The mixture A₆B₃ in a one-dimensional trap, with contact forces

Six bosons A of mass 2 and three bosons B of mass 1 move in ℝ, each with p²/2m + ½mx² (ħ = ω = 1). A pair at distance r has V = 0.25δ(r) for AA, V = −δ(r) for AB and V = 0.25δ(r) for BB. E is the ground-state energy.

Bounds, including those on the pairs' levels, are rounded outwards (lower ones down, upper ones up). The gap and percentages come from the printed numbers.

The total mass is 12 + 3 = 15. Post's identity makes H − 1/2 a sum of pair terms ½wp² + ½kr² + V, with k = mm′/15 and w = (m + m′)²/(15mm′). For gδ(r) the lowest level is η√(wk), where 2Γ(¾ − η/2)/Γ(¼ − η/2) = −γ and γ = g/(w³k)^¼.
pair | number | k | w | √(wk) | γ | η | level ≥
AA | 15 | 4/15 | 4/15 | 0.26667 | 0.9375 | 0.87591 | 0.2335
AB | 18 | 2/15 | 3/10 | 0.2000 | −4.08248 | −8.3184 | −1.6637
BB | 3 | 1/15 | 4/15 | 0.1333 | 1.326 | 0.9694 | 0.1292
So E ≥ 0.5 + 15 × 0.2335 − 18 × 1.6637 + 3 × 0.1292 = −25.5565.

The internal kinetic energy of A₆ and B₃ can be reshared, since any normalized mix of pᵢ − P/N, pⱼ − P′/N′ and two species' relative momentum is conjugate to r, with P and P′ their total momenta. A share s from N bosons of total mass M gives like pairs w = 4s/M, and n unlike pairs √w = Σ√(s(N − 1)²/Mn) + √((M + M′)²/15MM′n). A gives 0.086 (was 4/5) to AA and 0.914 (was 1/5) to AB; B gives 0.991 (was 4/5) to AB and 0.009 (was 1/5) to BB (60 ms to optimize).
pair | w, rounded down | √(wk) | γ | η | level ≥
AA | 0.086 × 1/3 ≥ 0.028666 | 0.08743 | 4.994 | 1.2959 | 0.1133
AB | [√(0.914 × 25/216) + √(0.991 × 2/27) + √(5/216)]² ≥ 0.56000 | 0.27325 | −2.556373 | −3.23060 | −0.8828
BB | 0.009 × 4/3 ≥ 0.012000 | 0.02828 | 13.57 | 1.4194 | 0.0401
Now E ≥ 0.5 + 15 × 0.1133 − 18 × 0.8828 + 3 × 0.0401 = −13.5706.

From above take exp(−½Σar²), with a = 0.36 for AA, 0.82 for AB and 0.089 for BB. A pair has ⟨r²⟩ = (1/2)R and ⟨δ⟩ = 1/√(πR), where R is its resistance in a network of conductances a. Modes within A have stiffness 6 × 0.36 + 3 × 0.82 = 4.62 and within B have stiffness 6 × 0.82 + 3 × 0.089 = 5.187. Energies are rounded up.
pair | R | (1/4)a(1/m + 1/m′) | (1/4)kR | ⟨V⟩ | all such pairs
AA | 2/4.62 ≈ 0.4329 | 0.0900 | 0.0289 | 0.2144 | 4.9995
AB | (5/6)/4.62 + (2/3)/5.187 + 1/14.76 ≈ 0.3767 | 0.3075 | 0.0126 | −0.9192 | −10.7838
BB | 2/5.187 ≈ 0.3856 | 0.0445 | 0.0065 | 0.2272 | 0.8346
With the centre of mass, E ≤ −4.4497.

So −13.5706 ≤ E ≤ −4.4497. The gap 9.1209 is 45% of the trial state's Σ|⟨V⟩| = 20.4, and resharing closed 57% of Post's. Gaussians of the unrounded widths overshoot the reshared levels by totals of 2.1983 for AA, 6.2621 for AB and 0.6042 for BB, leaving 0.0563 for the trial state's extra kinetic energy and rounding. Attraction wins, as E is below the free 4.5. Without the trap this state has internal energy −5.629 or less, so some of the atoms bind by themselves.

Changing only AB gives:
V for AB | A's share to AB | Post | reshared | upper
δ(r) | 0.41 | 8.915 | 9.040 | 12.725
−0.5δ(r) | 0.727 | −2.911 | −0.704 | 2.208
−2δ(r) | 0.988 | −115.598 | −60.646 | −29.727